Is Seidl's plan optimal for five electrons with a softened Coulomb repulsion?

On a continuous line, the unit cells from x = 0 to 10 have constant densities ρ = A 0.9, B 0.9, C 0.8, D 0.5, E 0.4, F 0.3, G 0.3, H 0.3, J 0.3, K 0.3. Pairs at distance d repel with w = 1/√(d² + 2.25). V is the least mean repulsion of any plan, a joint distribution of the 5 positions with density ρ.

Bounds on V are rounded outwards (lower ones down, upper ones up), and percentages come from the printed numbers. Numbers after “at least” are rounded down, and those after “within” up, as is the constant κ.

With ∫xρ = 18.6 and ∫x²ρ ≈ 109.267, the mean d² of a pair is at most (1/2)(109.267 − 345.96/5) ≈ 20.04, which would need a fixed centre of mass. As w is falling and convex in d², V ≥ 2.118.

The running totals of ρ are 0.9, 1.8, 2.6, 3.1, 3.5, 3.8, 4.1, 4.4, 4.7, 5. Seidl's plan puts particles where they reach t, t + 1, t + 2, t + 3 and t + 4, for t uniform in (0, 1), moving linearly through
t | positions | repulsion, at the unrounded positions
0 | 0, 1.11, 2.25, 3.8, 6.67 | 3.313
0.1 | 0.11, 1.22, 2.38, 4, 7 | 3.255
0.4 | 0.44, 1.56, 2.75, 4.75, 8 | 3.067
0.5 | 0.56, 1.67, 2.88, 5, 8.33 | 3.011
0.6 | 0.67, 1.78, 3, 5.33, 8.67 | 2.946
0.7 | 0.78, 1.89, 3.2, 5.67, 9 | 2.874
0.8 | 0.89, 2, 3.4, 6, 9.33 | 2.807
0.9 | 1, 2.13, 3.6, 6.33, 9.67 | 2.744
1 | 1.11, 2.25, 3.8, 6.67, 10 | 2.685
Integrating over t gives V ≤ 3.0015. The plan would be optimal if w were convex in d, but w is concave below d ≈ 1.06. The tangent at d = 1.91 stays under w down to 0, and using it on that stretch makes w convex and gives V ≥ 2.9714. The two differ because neighbours come within 1.12.

A plan on cell centres becomes a continuous one, with the same distances, when all particles slide together across their cells. This one gives V ≤ 3.050:
probability | cells | d | repulsion, rounded
0.1 | ABCDG | 1, 2, 3, 6, 1, 2, 5, 1, 4, 3 | 3.648
0.3 | ABCEH | 1, 2, 4, 7, 1, 3, 6, 2, 5, 3 | 3.233
0.1 | ABCEJ | 1, 2, 4, 8, 1, 3, 7, 2, 6, 4 | 3.100
0.1 | ABDFJ | 1, 3, 5, 8, 2, 4, 7, 2, 5, 3 | 2.831
0.1 | ABDFK | 1, 3, 5, 9, 2, 4, 8, 2, 6, 4 | 2.707
0.1 | ACCFJ | 2, 2, 5, 8, 0, 3, 6, 3, 6, 3 | 2.999
0.1 | ACDGK | 2, 3, 6, 9, 1, 4, 7, 3, 6, 3 | 2.656
0.1 | BBDGK | 0, 2, 5, 8, 2, 5, 8, 3, 6, 3 | 2.853

For a lower bound, take any plan and round each coordinate up or down at random, independently and without bias, to a mesh of spacing h. That adds a variance of h²/6 on average, so if w″ ≤ κ the repulsion rises by at most κh²/6 for each pair, or 5κh²/3 in all. Here w″ peaks at d² = 3.375, and κ = 0.06 suffices. Whatever the plan, each cell's weight goes equally to its ends, giving node occupations m. So for any potential u on the nodes, the rounded plan costs at least the mesh bound, Σmu + min(repulsion − Σu), minimized over all their configurations. For h = 1, with an optimal u rounded:
x = 0, 1, 2, 3, 4, 5, 6, 7, 8, 9, 10: m = 0.45, 0.9, 0.85, 0.65, 0.45, 0.35, 0.3, 0.3, 0.3, 0.3, 0.15; u = 0.613, 0.912, 1.025, 0.989, 0.864, 0.646, 0.514, 0.404, 0.253, 0.124, 0
Rounded down, Σmu is 3.6141 and the minimum is −0.6094, with particles at 0, 2, 3, 5 and 9.

Finer meshes, with upper bounds from sliding plans across cells of side h (the best of which stands for V in gap/V), give
h | nodes | mesh bound | 5κh²/3, rounded up | V ≥ | V ≤ | gap/V | time
1 | 11 | 3.004 | 0.100 | 2.904 | 3.050 | 4.9% | 0.02 s
1/2 | 21 | 2.999 | 0.025 | 2.974 | 3.018 | 1.5% | 0.1 s
1/4 | 41 | 3.0011 | 0.0063 | 2.9948 | 3.0039 | 0.30% | 2 s

The best of these bounds are 2.9948 ≤ V ≤ 3.0015, so Seidl's plan is within 0.23%, but not proved optimal. Changing the range in w = 1/√(d² + s), and taking the better of the mesh h = 1/4 and the bounds from Seidl's plan:
s | V ≥ | V ≤ | Seidl's plan | which is
0.25 | 3.7217 | 3.7218 | 3.7218 | optimal, as the tangent at d = 0.64 leaves w unchanged at all its distances
1 | 3.3610 | 3.3646 | 3.3646 | within 0.11%, but not proved optimal
6.25 | 2.41878 | 2.42184 | 2.42399 | too high by at least 0.088%
20.25 | 1.71211 | 1.71294 | 1.71867 | too high by at least 0.33%